Zero-point energy of ¹³⁰Te³⁵Cl from local energies

The ²Π state of ¹³⁰Te³⁵Cl, not rotating and with electron spin ignored, is modelled in cm⁻¹ on the whole line by

H = −1.377 d²/dx² + V, V = 26740y² + 100y³ + 1000y⁴, y = 1 − e⁻ˣ < 1.

Here x = 1.5(r − 2.334) for a bond length r in Å, and the reduced mass 27.552 u gives the kinetic coefficient K = 1.377. V was fitted to CCSD(T)/def2-TZVPP energies from 2.13 to 2.64 Å (rms error 0.8 cm⁻¹ about its unrounded minimum) and made to keep a single well outside that range; the rounded numbers define H.

Enclose the lowest eigenvalue E₀, and test the spectroscopic formulas for ¹³⁰Te³⁵Cl against it. All claims are about this model, not about experiment.

Bounds, including any figure marked "at least", are rounded outwards (lower ones down, upper ones up). Slacks and percentages come from the printed numbers.

Expanding, V = 26740(x² − 0.9963x³ + 0.6151x⁴ + …). Perturbation theory then gives levels Y₀₀ + ωₑ(v + ½) − ωₑxₑ(v + ½)², with ωₑ = 2√(1.377·26740) = 383.775872, ωₑxₑ = 1.292068 and Dunham's constant Y₀₀ = 0.018663.

A Morse curve D(y − η)² has levels (2v + 1)√(KD)(1 − η) − K(v + ½)². With D = 26745 and η = −7×10⁻⁶, V minus that curve is about −1.311×10⁻⁶ − 0.3744y − 5y² + 100y³ + 1000y⁴, which is at least −0.015 (lowest at y = −0.091). So

E₀ ≥ √(1.377·26745)·1.000007 − 1.377/4 − 0.015 ≥ 191.547.

For A = d/dx + W(y), H = K A†A + U with U = V − KW² + K(1 − y)dW/dy, so E₀ ≥ min U. A linear W repeats the Morse comparison. A term wy² in W would cancel the 100y³ at w ≈ 0.261, and keeps U bounded below for |w| < √(1000/1.377) = 26.9. Take

W = −0.49813 + 139.37y + 0.26y²,
U ≈ 191.5708 − 0.001713y − 7.203y² + 0.2055y³ + 999.9y⁴.

U has minima 191.5579 at y = −0.060 and 191.5578 at y = 0.060, so E₀ ≥ 191.557. That removes 27% of the Morse bound's slack. It is still 0.026 under the best upper bound below, 191.5834735. In an uncertified grid solution the discarded K⟨A†A⟩ accounts for under 10⁻⁵ cm⁻¹, and the rest is the mean of U above the bound.

From above, take φ = exp(−138.9x − 139.4e⁻ˣ). Integrating by parts, 278.8⟨yⁿ⁺¹⟩ = (1 − n)⟨yⁿ⟩ + n⟨yⁿ⁻¹⟩, so ⟨y⟩ = 0.003587, ⟨y²⟩ = 0.00358680057, ⟨y³⟩ = 1.2865×10⁻⁵ and ⟨y⁴⟩ = 3.85031×10⁻⁵. The kinetic energy is 1.377·138.9/2, and

E₀ ≤ ⟨H⟩ ≈ 95.6326500 + 95.9110473 + 0.0012865 + 0.0385031, at most 191.583487.

The local energy Hφ/φ ≈ 191.61 − 18.36y² + 100y³ + 1000y⁴ has variance σ² = 0.0089214. Also V ≥ 26700y², which puts E₁ above 572.1. Temple's inequality, E₀ ≥ ⟨H⟩ − σ²/(E₁ − ⟨H⟩), then lowers ⟨H⟩ by 0.0089214/(572.1 − 191.583487) ≈ 0.0000234, to E₀ ≥ 191.583463.

Now multiply φ by a polynomial F(y). Any positive ψ gives Barta's bound E₀ ≥ min Hψ/ψ, which is the factorization with W = −ψ′/ψ; a linear program chooses F for it. Temple's bound uses the F of lowest energy (Ritz's). Each slack is the distance below 191.5834735, relative to the anharmonic shift |E₀ − ωₑ/2| = 0.304.

degree ≤ | Barta | slack | Temple | slack | Ritz (upper) | time
0 | 191.35 | 77% | 191.583463 | 0.0035% | 191.583487 | 200 ms
2 | 191.550 | 11% | 191.583463 | 0.0035% | 191.5834779 | 600 ms
4 | 191.555 | 9.4% | 191.5834733 | 6.6×10⁻⁵% | 191.5834736 | 500 ms
6 | 191.58297 | 0.17% | 191.5834734 | 3.3×10⁻⁵% | 191.5834735 | 800 ms
8 | 191.583459 | 0.0048% | 191.5834734 | 3.3×10⁻⁵% | 191.5834735 | 1.3 s

Barta's certificate for degree ≤ 6 is F = 1 − 0.0017308y + 0.00964y² − 0.07445y³ − 0.7097y⁴ − 0.52y⁵ + 0.297y⁶. Its local energy dips to 191.582978 at y = −0.116, 191.582983 at y = −0.010 and 191.582992 at y = 0.092, while φ has an rms width of 0.060 in y. Sturm's theorem shows that neither F nor (H − 191.58297)(Fφ)/φ has a root with y ≤ 1.

No Barta bound in the table passes Temple's for φ alone. For ¹³⁰Te³⁵Cl the best enclosure is 191.5834734 ≤ E₀ ≤ 191.5834735 cm⁻¹. Hence ωₑ/2 = 191.888 is too high by at least 0.30, ωₑ/2 − ωₑxₑ/4 = 191.5649 is too low by at least 0.018 and ωₑ/2 − ωₑxₑ/4 + Y₀₀ = 191.583582 is too high by at least 0.00010.

Gaps and ratios use the printed bounds unless stated. Intermediate decimals and uncertified values are each rounded from full precision. The final lower bound is the table's at degree 6, and the worked certificates are lower rungs.